Lower bounds from smaller clusters, for a trion on a neutral donor with hole mass 2 and electron mass 1

Five point charges move in continuous three-dimensional space, with H = Σ pᵢ²/2mᵢ + Σᵢ<ⱼ qᵢqⱼ/rᵢⱼ and ħ = 1. Particles 1 to 5 have charges +1, +1, −1, −1, −1 and masses ∞, 2, 1, 1, 1. E is the bottom of the spectrum. No exclusion principle is imposed, as if identical particles were bosons or all had different internal states. Labels such as 13 name groups of particles. Bound E by splitting H.

Bounds are rounded outwards (lower ones down, upper ones up), with each ν in the sums over pairs rounded down. Gaps, and percentages of them, come from the printed numbers.

If H is split into pieces, E is at least the sum of their ground energies. An attraction −g/r with kinetic energy νk²/2, where the momentum k is conjugate to the separation, has the ground energy −g²/(2ν). An isolated pair has ν = 1/mᵢ + 1/mⱼ:
attracting pairs | g | ν | energy alone
13, 14, 15 | 1 | 1 | −0.5
23, 24, 25 | 1 | 1.5 | −1/3

Drop the repulsions (12, 34, 35, 45) and divide each particle's kinetic energy equally among its attractions. Rounded down, the pairs get ν₁₃ = ν₁₄ = ν₁₅ = 0.5; ν₂₃ = ν₂₄ = ν₂₅ = 2/3, so E ≥ −½[3 × 1/0.5 + 3 × 1/(2/3)] = −5.2500. Better, particle 2 gives 1/3 to 23, 1/3 to 24 and 1/3 to 25; 3 gives 0.58 to 13 and 0.42 to 23; 4 gives 0.58 to 14 and 0.42 to 24; 5 gives 0.58 to 15 and 0.42 to 25. Then ν₁₃ = ν₁₄ = ν₁₅ = 0.58; ν₂₃ = ν₂₄ = ν₂₅ = 0.5866, and E ≥ −½[3 × 1/0.58 + 3 × 1/0.5866] ≥ −5.1434.

Any combination Σcₙpₙ with cⱼ − cᵢ = 1 (and c₁ = 0) is conjugate to the separation of i and j. A semidefinite program picks
k₁₃ = 0.18p₂ + p₃ + 0.055p₄ + 0.055p₅, ν₁₃ = 0.699
k₁₄ = 0.18p₂ + 0.055p₃ + p₄ + 0.055p₅, ν₁₄ = 0.699
k₁₅ = 0.18p₂ + 0.055p₃ + 0.055p₄ + p₅, ν₁₅ = 0.699
k₂₃ = −0.416p₂ + 0.584p₃ − 0.089p₄ − 0.089p₅, ν₂₃ = 0.828
k₂₄ = −0.416p₂ − 0.089p₃ + 0.584p₄ − 0.089p₅, ν₂₄ = 0.828
k₂₅ = −0.416p₂ − 0.089p₃ − 0.089p₄ + 0.584p₅, ν₂₅ = 0.828
To three decimals, Σνk² is 0.498p₂² + 0.999p₃² + 0.999p₄² + 0.999p₅² − 0.001p₃·p₄ − 0.001p₃·p₅ − 0.001p₄·p₅, and twice the kinetic energy is 0.5p₂² + p₃² + p₄² + p₅². Unrounded, the latter minus the former is positive semidefinite. So E ≥ −½[3 × 1/0.699 + 3 × 1/0.828] ≥ −3.9576.

A triple can also keep part of a repulsion. Each takes a positive part of the kinetic form, which fixes its three ν (rounded here, with their shares of the isolated values; the rest of each is spent in triples that lack that pair). Its energy is at least inf (hφ)/φ for its Hamiltonian h and any φ > 0 (Barta). Here log φ is a polynomial of 255 terms in compactified distances, and Bernstein expansions verify the infimum. With optimized shares:
134 (and likewise 135, 145): potential −0.37/r₁₃ − 0.37/r₁₄ + 0.48/r₃₄, with ν₁₃ = 0.2956 (30%), ν₁₄ = 0.2956 (30%), ν₃₄ = 0.4670 (23%). Its pair 13 alone would have −0.2316, and the triple is above −0.23189.
234 (and likewise 235, 245): potential −0.355/r₂₃ − 0.355/r₂₄ + 0.52/r₃₄, with ν₂₃ = 0.3582 (24%), ν₂₄ = 0.3582 (24%), ν₃₄ < 0.0001. Its pair 23 alone would have −0.1759, and the triple is above −0.17613.
123 (and likewise 124, 125): potential −0.26/r₁₃ − 0.29/r₂₃ + (1/3)/r₁₂, with ν₁₃ = 0.2779 (28%), ν₂₃ = 0.3394 (23%), ν₁₂ = 0.0031 (0.62%). Its pair 23 alone would have −0.1239, and the triple is above −0.12542.
So E ≥ −3 × 0.23189 − 3 × 0.17613 − 3 × 0.12542 ≥ −1.6004.

From above, 300 correlated Gaussians give E ≤ −0.9534, in ball arithmetic. Relative to that energy:
pieces | E ≥ | gap | seconds
pairs, equal shares | −5.2500 | 451% | –
pairs, tuned shares | −5.1434 | 439% | –
pairs, mixed momenta | −3.9576 | 315% | 0.03
triples | −1.6004 | 68% | 60
Thus −1.6004 ≤ E ≤ −0.9534, from the row for triples. Triples close 78% of the gap that pairs leave.

The rest is uncertified. The triples' own trial energies add up to −1.5940, so up to about 0.99% of their gap comes from bounding them, and the rest from the splitting. With the repulsions dropped, the best triples would give about −3.78. In the Gaussian state the repulsion is 0.446 (12) and 1.01 (34, 35, 45), or 48% of the pairs' gap of 3.0042. Each triple's mean in that state exceeds its bound. The last column is the loss, relative to |E|, of the best splitting without that triple and its copies.
triple | mean | excess, over all copies | loss without it
134 (×3) | −0.15970 | 0.21657 | 57%
234 (×3) | −0.07974 | 0.28917 | 52%
123 (×3) | −0.07839 | 0.14109 | 35%

The relaxations' optimal ⟨1/r⟩, beside the Gaussian state's:
pairs | coupling | pairs' optimum | triples' optimum | Gaussians
12 | +1 | dropped | 0.18 | 0.446
13, 14, 15 | −1 | 1.43 | 0.62 | 0.628
23, 24, 25 | −1 | 1.21 | 0.50 | 0.492
34, 35, 45 | +1 | dropped | under 0.003 | 0.336